Moment hierarchy for the mixed-spin (1/2, 1) Heisenberg model on the two-sublattice hyperoctagon lattice

Spins 1/2 (A sites) and 1 (B sites) sit on the infinite hyperoctagon lattice (the cubic three-coordinated net (10,3)-a). Its 3D cell has eight sites (A1 to A4, B1 to B4), and B3(0,0,−1) is B3 shifted by (0,0,−1) cells. Each cell's twelve bonds are equivalent, with J = 1: A1–B1, A1–B2, A1–B3, A2–B1, A2–B3(0,0,−1), A2–B4, A3–B2(1,0,0), A3–B3, A3–B4(0,−1,1), A4–B1, A4–B2(0,1,0), A4–B4(−1,0,0).
H = Σ J Sᵢ·Sⱼ counts each bond once, with ħ = 1. Bound the ground-state energy per site, e.

Bounds and proved ranges are rounded outwards (lower ends down, upper ends up). Gaps and percentages come from the printed numbers.

Let c be the mean of ⟨S·S⟩ over the bonds. Then e = 1.5 c. Squares give a first bound. Their four-spin terms cancel by S×S = iS, and an unbonded pair is given its extreme S·S.
Let S be A1's spin, and L the sum over B1, B2, B3. For U = −4S − 0.5 L + iS×L and V = 2 + S·L,
  0 ≤ U†·U + V² = 16 + 14S·L + L².
On average S·L = 3c and L² ≤ 12, so 42c ≥ −28.
Multiplying by 1/28 gives e ≥ −1.0000.

Any state bounds e from above. These repeat a unit along the given cell vectors, perhaps with commuting or disjoint gates on top, so that interval arithmetic can evaluate them on the infinite lattice.
optimized unit | repeated by | e ≤
eight unentangled spins | (1,0,0) (0,1,0) (0,0,1) | −0.75 + 10⁻⁶
eight spins with 12 commuting gates exp(−iθSᶻSᶻ), one a bond, in local axes | (1,0,0) (0,1,0) (0,0,1) | −0.9342
two 12-site clusters | (1,0,0) (0,2,−1) (0,1,1) | −0.8876
two 12-site clusters joined by four 3-site and six 2-site gates | (1,0,0) (0,2,−1) (0,1,1) | −0.9526

The matrix ⟨P†Q⟩ over any list of operators is positive semidefinite in every state. A ground state averaged over symmetries keeps its energy, so entries can be equated under translations and 24 point operations, and many vanish or coincide by spin symmetries and time reversal. Optimizing over the remaining entries, or moments, is a semidefinite program, whose dual certificate is verified in interval arithmetic. Lists are centred on A1 and B1, with 1 included, and reach is the sum of an operator's sites' distances from the centre, in bonds. For example, with A1, B1, B2 as sites 0 to 2, the matrix's real part, summed over components, includes
P \ Q | S₀ | S₁ | S₂ | iS₀×S₁ | iS₀×S₂
S₀ | 3/4 | c | c | −c | −c
S₁ | c | 2 | ⟨S₁·S₂⟩ | c | 0
S₂ | c | ⟨S₁·S₂⟩ | 2 | 0 | c
iS₀×S₁ | −c | c | 0 | 1 − (1/2)c | (1/2)⟨S₁·S₂⟩
iS₀×S₂ | −c | 0 | c | (1/2)⟨S₁·S₂⟩ | 1 − (1/2)c

rung | operators added (how many at each centre) | moments | e ≥ | relative gap to −0.9526 | seconds
1 | Sᵢ to reach 1 (4+4) | 3 | −1.8372 | 93% | <0.1
2 | Sᵢ to reach 6 (129+129) | 176 | −1.8372 | 93% | 0.3
3 | Sᵢ·Sⱼ on bonds to reach 5 (21+21) | 210 | −1.1931 | 25% | 0.2
4 | Sᵢ×Sⱼ on bonds to reach 7 (45+45) | 374 | −1.0247 | 7.6% | 0.7
5 | rank-2 SᵢSⱼ on bonds to reach 5 (21+21) | 374 | −1.0247 | 7.6% | 0.8
6 | products of spins two steps apart to reach 4 (72+72) | 843 | −0.9752 | 2.4% | 2
7 | three-spin products to reach 3 (36+36) | 1355 | −0.9674 | 1.6% | 3
8 | Sᵢ·Sⱼ on bonds to reach 13 (237+237); Sᵢ×Sⱼ on bonds to reach 11 (150+150); rank-2 SᵢSⱼ on bonds to reach 11 (150+150); products of spins two steps apart to reach 8 (387+387); three-spin products to reach 8 (120+120) | 6404 | −0.9656 | 1.4% | 170
Rank 2 is the symmetric traceless part of the tensor product, and pairs two steps apart get all three products. Three-spin products live on connected triples, as Sᵢ(Sⱼ·Sₖ) and Sᵢ·(Sⱼ×Sₖ). The levels of a three-arm star require 3c ≥ −2, but rungs 1, 2, 3, 4 and 5 have −3.674, −3.674, −2.386, −2.049 and −2.049. Rung 6 has −1.950.

Starting from rung 7's −0.9674, each group of operators is either dropped or extended by one shell, and the extensions' gains were used to choose rung 8:
operators | e ≥ if dropped | next reach (how many) | moments | e ≥ if extended
Sᵢ | −0.9782 | 7 (198+198) | 1702 | −0.9674
Sᵢ·Sⱼ on bonds | −0.9679 | 7 (45+45) | 1462 | −0.9674
Sᵢ×Sⱼ on bonds | −0.9834 | 9 (93+93) | 1673 | −0.9672
rank-2 SᵢSⱼ on bonds | −0.9674 | 7 (45+45) | 1462 | −0.9674
products of spins two steps apart | −0.9711 | 6 (162+162) | 1924 | −0.9666
three-spin products | −0.9752 | 5 (48+48) | 1498 | −0.9673
Dropping Sᵢ×Sⱼ on bonds costs most, 0.016 or 108% of that rung's gap. Of the extensions that were run, that of products of spins two steps apart gains most, 0.0008 or 5.4% of that rung's gap. Adding Sᵢ·Sⱼ on bonds gained 0.6441 at first, but only 0.0005 of that is lost by dropping them now.

Rung 8 raises the −1.0000 worked out above to −0.9656, with a separate certificate that isn't printed. So −0.9656 ≤ e ≤ −0.9526, which is 0.2026 to 0.2156 below the unentangled state's −0.75. Quantum Monte Carlo on 1728 sites at temperature 1/20 gives an uncertified −0.9557 ± 0.0002, 76% of the way from the lower bound to the upper. Minimizing and maximizing a mean under rung 7 and e ≤ −0.9526 bounds it too.
symmetry-averaged mean | rung 8, uncertified | proved range
S·S on A1–A2 (2 steps) | 0.188 | 0.149 to 0.220
S·S on A1–B1(0,−1,0) (3 steps) | −0.368 | −0.464 to −0.249
S·S on A1–B4 (3 steps) | −0.367 | −0.466 to −0.248
S·S on A1–A2(−1,0,0) (4 steps) | 0.156 | 0.071 to 0.221
S·S on A1–A1(1,0,0) (4 steps) | 0.155 | 0.051 to 0.233